Temple's bound with a proved gap for a 12-site piece of the triangular lattice in the Hubbard model

The sites, with one orbital each, lie on a triangular grid:

         1
   2   3   4   5
 6   7   8   9  10
      11
        12

The 20 nearest-neighbour bonds are 2–3–4–5, 6–7–8–9–10, 11–12, 1–3, 1–4, 2–6, 2–7, 3–7, 3–8, 4–8, 4–9, 5–9, 5–10, 7–11 and 8–11. The Hamiltonian is H = −t Σ hᵢⱼ + U Σ nᵢ↑nᵢ↓, where hᵢⱼ = Σσ (c†ᵢσ cⱼσ + h.c.) hops along a bond. Here t = 1 and U = 3, so energies are in units of t.

With six electrons and total spin 0, this finite lattice model has 15,730 multiplets, with energies E₀ ≤ E₁ ≤ …. We bound E₀ from both sides, using only products of the Hamiltonian with vectors.

Bounds are rounded outwards: lower ones (including Temple's ρ) down, and upper ones (the mean energies) up. Differences and percentages come from the printed numbers.

Temple's inequality says that a state with mean energy m and variance σ² gives E₀ ≥ m − σ²/(ρ − m), provided that m < ρ ≤ E₁. It follows from ⟨(H − E₀)(H − ρ)⟩ ≥ 0. A Ritz value for E₁ is an upper bound, so it can't serve as ρ. But the repulsion is positive, so no level Eⱼ falls as U grows, and at U = 0 all are known. The one-electron levels are −3.9376, −2.4953, −1.3718, −1.1971, −0.2042, 0.4086, 0.6746, 0.8534, 1.4030, 1.6903, 2 and 2.1763. Listing their occupations from the lowest up, the free singlets begin:

level | occupations | energy
E₀ | 222 | −15.6094
E₁ | 2211 | −15.4347
E₂ | 2202 | −15.2600
E₃ | 22101 | −14.4418
E₄ | 2121 | −14.3112
E₅ | 22011 | −14.2671
E₆ | 2112 | −14.1365
E₇ | 221001 | −13.8290
E₈ | 220101 | −13.6543
E₉ | 2210001 | −13.5630
E₁₀ | 2201001 | −13.3883

The free E₁ gives ρ = −15.435, but at U = 3 the best trial state has m = −13.859484, which is above it. So start from E₁₀ ≥ −13.389 and raise U in steps, with the start and the steps planned from the numerical low spectrum up to the final U. Eⱼ ≥ x means that at most j levels lie below x, so finding i of them in a window under x leaves at most j − i below the window, there and at all larger U. Residuals verify each value to 10⁻⁴ (0.9 s in all, without the planning).

U | known | eigenvalues found below that | conclusion
0.2 | E₁₀ ≥ −13.389 | −13.3954, −13.4646 | E₈ ≥ −13.465
0.45 | E₈ ≥ −13.465 | −13.4995 | E₇ ≥ −13.500
0.9 | E₇ ≥ −13.500 | −13.5143, −13.6105, −13.6260, −13.7557 | E₃ ≥ −13.756
2.2 | E₃ ≥ −13.756 | −13.7726 | E₂ ≥ −13.773
2.7 | E₂ ≥ −13.773 | −13.7838 | E₁ ≥ −13.784

So ρ = −13.784 is valid at U = 3, whereas such a chain from E₈ or E₉ is estimated to end near −14.02 or −14.12. The trial states are Lanczos vectors grown from the free ground singlet, which has Σ⟨nᵢ↑nᵢ↓⟩ = 0.0608 + 0.0386 + 0.1127 + 0.0972 + 0.0563 + 0.0125 + 0.1041 + 0.0511 + 0.0917 + 0.0309 + 0.1385 + 0.0260 = 0.8204, and so m ≈ −15.6094 + 3×0.8204. The tridiagonal matrix begins with −13.15, −4.90, −1.82, −0.75, 1.68 on its diagonal and 2.17, 3.70, 6.50, 7.12 beside it. Lehmann's bound is Temple's for the vector of the same Krylov space that makes it highest. Widths are shares of the 0.711 that m gains in all.

Lanczos steps | m ≥ E₀ | σ² | ρ − m | Temple | width | Lehmann | width
0 | −13.148 | 4.70 | −0.636 | no bound | – | no bound | –
1 | −13.684 | 0.787 | −0.100 | no bound | – | no bound | –
2 | −13.758 | 0.295 | −0.026 | no bound | – | no bound | –
3 | −13.791 | 0.179 | 0.007 | −39.4 | 3602% | −35.4 | 3039%
4 | −13.8089 | 0.128 | 0.0249 | −19.0 | 730% | −16.72 | 409%
6 | −13.83129 | 0.0571 | 0.04729 | −15.04 | 170% | −14.33 | 70%
8 | −13.8448 | 0.0482 | 0.0608 | −14.64 | 112% | −14.06 | 30%
10 | −13.8536 | 0.0197 | 0.0696 | −14.14 | 40% | −13.941 | 12%
12 | −13.856 | 0.00708 | 0.072 | −13.955 | 14% | −13.892 | 5.1%
15 | −13.8584 | 0.00188 | 0.0744 | −13.884 | 3.6% | −13.8671 | 1.2%
20 | −13.8591 | 0.000871 | 0.0751 | −13.871 | 1.7% | −13.8607 | 0.23%
25 | −13.85947 | 0.000086 | 0.07547 | −13.8607 | 0.17% | −13.85986 | 0.055%
30 | −13.859484 | 0.0000016 | 0.075484 | −13.859506 | 0.0031% | −13.859496 | 0.0017%

Taking E₀ ≈ −13.859484, after 10 steps the upper bound is off by 0.0059 and Temple's by 0.28. The inequality allows the admixed states to sit at ρ, 0.0755 above E₀, while their typical excitation energy σ²/(m − E₀) is 0.0197/0.0059 ≈ 3.3. The numerical E₁ ≈ −13.653 in place of ρ would narrow Temple's last bracket by a factor of 2.74. Temple's last bound is −13.859506, and Lehmann's best gives −13.859496 ≤ E₀ ≤ −13.859484. This singlet is nondegenerate, with the next at least 0.075484 higher.